Quantum energy of scalar vibrations on the bilayer kagome lattice at T = 1/4

The infinite bilayer kagome lattice has sites A to F in each cell (r₁,r₂). The bonds are A–B, A–C, A–C(−1,0), A–E, A–E(0,−1), B–D, B–D(−1,0), B–F, B–F(0,−1), C–D, C–E, C–E(1,−1), D–F, D–F(1,−1), E–F and their translates, where a bare letter means cell 0. Each site has one displacement u, with mass 4 on A and 1 on B, C, D, E, F. Bonds have energy ½κ(u − u′)², with κ = 1 on every bond. With ħ and Boltzmann's constant 1, bound W, the excess of the quantum over the classical mean energy per mode.

Bounds are rounded outwards (lower ones down, upper ones up), and the gaps between them come from the printed numbers.

W is the mean of g = T(y coth y − 1), y = 2√x, over the eigenvalues x = ω² of D, the matrix of force constants with each row divided by the mass of its site. As a sum of 2Tx/(x + ν²) over Matsubara frequencies ν, g(x) has derivatives of alternating sign. The largest absolute row sum of D is 10, so x ≤ 10.

Site A has five springs to mass 1, so Dᵢᵢ = 5/4 and (D²)ᵢᵢ = (5/4)² + 5×1/4 = 45/16.
Site B has one spring to mass 4 and four springs to mass 1, so Dᵢᵢ = 5 and (D²)ᵢᵢ = 5² + 1/4 + 4×1 = 117/4.
Each of the two sites C and E has two springs to mass 4 and three springs to mass 1, so Dᵢᵢ = 5 and (D²)ᵢᵢ = 5² + 2×1/4 + 3×1 = 57/2.
Each of the two sites D and F has five springs to mass 1, so Dᵢᵢ = 5 and (D²)ᵢᵢ = 5² + 5×1 = 30.

For k = 0, 1, …, the moments mₖ = ⟨xᵏ⟩ begin 1, 35/8, 795/32, 19955/128, 528907/512, 14527395/2048, 409288379/8192. The means of (10 − x)xᵏ begin 45/8, 605/32, 11845/128, 269293/512, 6628885/2048, 171807421/8192.

A Gauss, Radau or Lobatto rule replaces the spectrum by a few weighted nodes with the same moments up to order K, fixing none, one or both ends of x's range as nodes. The others are the roots of a polynomial that is orthogonal under the weight which vanishes at those ends. The rule integrates a Hermite interpolant of g, whose remainder has one sign, so rules with a node at 0 give lower bounds and the others upper bounds.
K = 1: Lobatto gives (9/16) g(0) + (7/16) g(10), so W ≥ 0.582.
   Gauss gives g(35/8), so W ≤ 0.797.
K = 2: Radau gives (73/318) g(0) + (245/318) g(159/28), so W ≥ 0.725.
   Radau gives (405/478) g(121/36) + (73/478) g(10) ≈ 0.5659 + 0.2033, so W ≤ 0.770.
K = 3: Lobatto gives (835/4738) g(0) + 0.7566 g(2369/484) + (166/2471) g(10) ≈ 0 + 0.648 + 0.089, so W ≥ 0.737.
   Gauss, from the roots of 292x² − 2417x + 3320, gives 0.4508 g(1.739) + 0.5492 g(6.538) ≈ 0.188 + 0.565, so W ≤ 0.753.
K = 4: Radau, from the roots of 1660x² − 16547x + 34811, gives 0.1051 g(0) + 0.46911 g(3.0168) + 0.4258 g(6.951) ≈ 0 + 0.29090 + 0.45489, so W ≥ 0.7457.
   Radau, from the roots of 16700x² − 123799x + 141364, gives 0.3767 g(1.410) + 0.5978 g(6.003) + 0.02552 g(10) ≈ 0.1334 + 0.5830 + 0.0340, so W ≤ 0.7504.
K = 5: Lobatto, from the roots of 5654560x² − 51293740x + 93756609, gives 0.086262 g(0) + 0.40946 g(2.538) + 0.49239 g(6.533) + 0.011891 g(10) ≈ 0 + 0.2249 + 0.5062 + 0.0158, so W ≥ 0.7469.
   Gauss, from the roots of 1170720x³ − 14729380x² + 49875743x − 34786760, gives 0.2581 g(0.9379) + 0.4336 g(4.335) + 0.3083 g(7.309) ≈ 0.0658 + 0.3432 + 0.3397, so W ≤ 0.7487.

Gaps are relative to the last row's midpoint, W ≈ 0.748, and some odd K are skipped.
K | W ≥ | W ≤ | gap/W
6 | 0.74795 | 0.74845 | 0.067%
7 | 0.74807 | 0.74827 | 0.027%
8 | 0.748182 | 0.748238 | 0.0075%
10 | 0.7482047 | 0.7482115 | 0.00091%
12 | 0.74820732 | 0.74820818 | 0.00011%
13 | 0.74820746 | 0.74820775 | 3.9×10⁻⁵%
These rules and 20 exact moments took 0.2 s. The Wigner–Kirkwood series begins 35/24 − 53/24 + 3991/756 − 528907/37800 ≈ −9.463, with growing terms. At K = 8, knowing only x ≤ 20 gives W ≤ 0.748250, and having no ceiling W ≤ 0.748262, which multiply the gap by 1.2 and 1.4.

Taking diagonal elements on F alone, with moments 1, 5, 30, 196, 1342, 18921/2, …, bounds its kinetic energy per coordinate: 0.542004989 ≤ ⟨p²/2m⟩ ≤ 0.542005087, where classically it is 1/8.